A moment bootstrap for the Hubbard model with exchange on the dimerized chain at n = 1

Spin-½ electrons move on an infinite one-dimensional lattice with sites A and B in each cell. Each cell's bonds, with the far end's cell offset in brackets, are of two types:
  α (strong): A–B, with t = 1, J = 0.4
  β (weak): B–A(1), with t = 0.3, J = 0.04
Each site has two bonds.

  H = Σ_bonds [−t T_ij + J S_i·S_j] + Σ_sites (U/2) q_i²,

with T_ij = Σ_σ (c†_iσ c_jσ + h.c.), q_i = n_i − 1 and S_i the spin at i. Here U = 6. There is n = 1 electron per site, and e is the ground-state energy per site. Which families of operators raise the lower bound on e most?

Bounds on e are rounded outwards (lower ones down, upper ones up). Gaps and percentages come from the rounded bounds.

For any operators O_a, the matrix ⟨O_a† O_b⟩ is positive semidefinite. The expectation values (moments) of a ground state averaged over the symmetries of H, particle–hole included, obey this. So the least energy of all symmetric moments that do, and that have the given density, is a lower bound, which a sum of squares certifies. Sites are named by position, so B1 is site B of cell 1. The equation of motion
  [c↑(A1), H] = −0.3 c↑(B0) + 6(n↓(A1) − ½) c↑(A1) − c↑(B1) + 0.02(S(B0)·σ c(A1))↑ + 0.2(S(B1)·σ c(A1))↑
suggests which O to try, with σ the Pauli matrices.

Positive density matrices on single bonds, kept throughout, give e ≥ −0.630501. At that optimum the amplitudes g = ⟨c†_i↑ c_j↑⟩ around a site have Σg² = 2 × 0.317² ≈ 0.201, within Pauli's limit ⟨n↑⟩(1 − ⟨n↑⟩) = 0.500 × 0.500 ≈ 0.250. Operators are taken from windows: those of radius 0 to 6, counted in bonds, around the sites B0 A1 hold 2, 4, 6, 8, 10, 12 and 14 sites. Taking as O every c_i and c†_i in the largest window gains nothing at this precision. That optimum has Σg² = 2 × 0.317² ≈ 0.201. The site is empty, spin up, spin down or doubly occupied with probabilities 0.057, 0.443, 0.443 and 0.057, for which Cauchy–Schwarz allows 0.443(√0.057 + √0.057)² ≈ 0.101, so no state has these moments. Adding b_iσ = (2n_i,−σ − 1)c_iσ gives −0.475043. With windows of radius 0, 1, 2, 3, 5 and 6 this bound is −0.630501, −0.478366, −0.475182, −0.475050, −0.475043 and −0.475043.

Upper bounds come from trial states. Uncorrelated sites, filled at random so as to minimize just the on-site terms, have energy 0. A Hartree–Fock state (local spins up to 0.47, hardly any net spin) gives e ≤ −0.237625. Matrix-product states of bond dimension 16 and 40 give e ≤ −0.447903 and −0.447904. A gap is the distance from a lower bound to −0.447904, relative to the energy 0.447904 gained over the uncorrelated sites.

Each round now tries every remaining family and keeps the best. One-site operators fill the window of radius 5, and the others that of radius 4, which has 9 bonds. Here a pair i, j is a bond; a triple i, j, k is any three connected sites; l is two bonds from i. Adjoints and all spin components are included. The 4-site ρ is the density matrix of the sites A0 B0 A1 B1. A ground state also has ⟨[H, O]⟩ = 0, which is tried for number-conserving O of low degree whose equation needs no new moments. Each entry is the rise of the rounded lower bound, in percent of the distance 0.027139 from −0.475043 to the upper bound, and 0 stands for anything under 0.05.
family | new moments at first | round 1 | round 2 | round 3 | round 4
{n_i, n_i², S_i, c†_i c_j} | 102 | 55.0 | 0 | 0 | 0
{c_i c_i, c_i c_j} | 36 | 0 | 0 | 0 | 0
q_i c_j | 60 | 16.6 | 0.2 | 0.2 | 0.4
S_i c_j | 80 | 96.3 | kept | kept | kept
c†_i c_j c_j | 59 | 4.3 | 0.2 | 0.3 | 0.4
S_i S_j | 32 | 40.3 | 0 | 0 | 0
S_i b_j | 80 | 88.0 | 2.1 | kept | kept
q_i q_j c_k | 124 | 0 | 0 | 0.1 | 0.3
c_i c_j c_k | 32 | 0 | 0 | 0 | 0
c†_i c_l | 42 | 0 | 0 | 0 | 0
4-site ρ | 264 | 92.3 | 0.8 | 0.7 | kept
⟨[H, O]⟩ = 0 | 0 | no equations | 0.7 | 0 | 0
Once S_i c_j is in, the gain from ⟨[H, O]⟩ = 0 grows from 0% to 0.7%. Most of what 4-site ρ offered in round 1 is also supplied by S_i c_j. Most of what S_i b_j offered in round 1 is also supplied by S_i c_j.

In the ladder each row adds to those above it. The last columns are some uncertified means at one optimum. Sums and limits use their unrounded values.
added | moments | largest matrix | seconds for this solve alone | lower bound | gap | q_i² | T_ij on α | S_i·S_j on α | T_ij on β | S_i·S_j on β | Σg² | its Cauchy–Schwarz limit
bonds only | 13 | 4 | <0.1 | −0.630501 | 41% | 0.114 | 1.270 | −0.665 | 1.270 | −0.665 | 0.201 | 0.101
c_i | 24 | 14 | <0.1 | −0.630501 | 41% | 0.114 | 1.270 | −0.665 | 1.270 | −0.665 | 0.201 | 0.101
b_i | 47 | 28 | <0.1 | −0.475043 | 6.1% | 0.080 | 1.047 | −0.690 | 0.274 | −0.690 | 0.073 | 0.074
S_i c_j | 127 | 46 | <0.1 | −0.448919 | 0.23% | 0.080 | 1.070 | −0.686 | 0.112 | −0.035 | 0.072 | 0.074
S_i b_j | 257 | 64 | 0.2 | −0.448345 | 0.098% | 0.080 | 1.070 | −0.687 | 0.104 | −0.026 | 0.072 | 0.074
4-site ρ | 495 | 64 | 0.5 | −0.448149 | 0.055% | 0.080 | 1.071 | −0.687 | 0.101 | −0.022 | 0.072 | 0.074
c†_i c_j c_j | 593 | 82 | 0.4 | −0.448031 | 0.028% | 0.080 | 1.070 | −0.687 | 0.100 | −0.022 | 0.072 | 0.074
all the others at once | 1196 | 124 | 2 | −0.447936 | 0.0071% | 0.080 | 1.071 | −0.687 | 0.098 | −0.017 | 0.072 | 0.074
A spin with two neighbours has Σ_j S_i·S_j ≥ −1. In the row 'b_i', a site holds a spin with probability 0.920, which allows −0.920, yet the sum is −1.379. The later rows respect this to 0.01.

From the bound −0.448031 after round 4, leaving out S_i c_j costs 0.001039; S_i b_j costs 0.000448; 4-site ρ costs 0.000224; c†_i c_j c_j costs 0.000118; c_i costs 0.000081; b_i costs next to nothing.

Result: −0.447936 ≤ e ≤ −0.447904, a gap of 0.0071%. The best mean-field energy found, −0.237625, is too high by 0.210279 to 0.210311.